An image state above a dielectric film

A film of thickness d = 10 and permittivity 3 lies on a metal, so v = 0.125/z + 0.1875Σ (−0.5)ⁿ⁻¹/(z + 10n) over n ≥ 1. In atomic units H = −½ d²/dz² + V on the continuum z > 0, with a hard wall at 0 and V = −v. Enclose E, the third level.

Bounds are rounded outwards (lower ones down, upper ones up), and coefficients so as to raise the parabola. Gaps and percentages come from the printed numbers.

Near 0, v ≈ 0.125/z + 0.01520, and far out v ≈ 0.25/z − (5/6)/z². Since V ≥ −0.25/z, the Coulomb level with two nodes, n = 3, gives E ≥ −0.25²/(2·3²) = −1/288. V is concave in z², so it lies below the parabola −0.002789 + 0.0000000541z² that touches at z = 130. Its frequency is ω = √0.0000001082, so E ≤ −0.002789 + 5.5ω ≤ −0.000979.

Some values, each from the unrounded v:
z | z·v | V | parabola
2 | 0.150 | −0.0749 | −0.00279
7 | 0.184 | −0.0263 | −0.00279
20 | 0.216 | −0.0108 | −0.00277
30 | 0.226 | −0.00753 | −0.00274
50 | 0.235 | −0.00469 | −0.00265
70 | 0.239 | −0.00341 | −0.00252
100 | 0.242 | −0.00242 | −0.00225
200 | 0.246 | −0.00123 | −6.25e-4
300 | 0.247 | −8.24e-4 | 0.00208

Temple's E ≥ ⟨H⟩ − variance/(ρ − ⟨H⟩) needs a floor ρ under all but three levels. Counting nodes in a staircase below V gives ρ = −0.0016.

Lehmann's and Ritz's bounds from z (1 + (α − 0.125)z)exp(−αz), with a geometric sequence of α chosen afresh in each row. The moments (uncertified) are Ritz's, and the variance is that of the mixture with the highest Temple bound. Gaps are relative to the binding at the best upper bound.
functions | first α | ratio | ⟨z⟩ | ⟨v⟩ | variance | lower | upper | gap/binding | seconds, given the α
3 | 0.055 | 1.5 | 72.2 | 0.00455 | 1.1e-8 | −0.002593 | −0.002581 | 0.0046 | 0.02
4 | 0.06 | 1.3 | 69.8 | 0.00477 | 5.2e-9 | −0.0025898 | −0.0025847 | 0.0020 | 0.03
5 | 0.06 | 1.3 | 69.9 | 0.00477 | 1.2e-9 | −0.00258537 | −0.00258481 | 2.2e-4 | 0.03
7 | 0.06 | 1.2 | 69.5 | 0.00479 | 2.7e-10 | −0.002585195 | −0.002585147 | 1.9e-5 | 0.03
10 | 0.05 | 1.2 | 69.5 | 0.00479 | 7.7e-13 | −0.00258516066 | −0.00258516009 | 2.2e-7 | 0.03

So −0.00258516066 ≤ E ≤ −0.00258516009. Half of the variance comes from z < 9.0 with three functions, and from z < 170 with 10. Relative to the binding energy, the earlier lower bound falls short of the best upper one by 34% (Coulomb). The state is bound by about 70.3 meV, 3.7 nm above the wall on average.

Varying d:
d | parabola | lower | upper
3.5 | −0.001012 | −0.0029427 | −0.0029424
7 | −0.000994 | −0.0027172 | −0.0027171
10 | −0.000979 | −0.0025852 | −0.0025851
14 | −0.000961 | −0.0024522 | −0.0024521
28 | −0.000902 | −0.0021587 | −0.0021586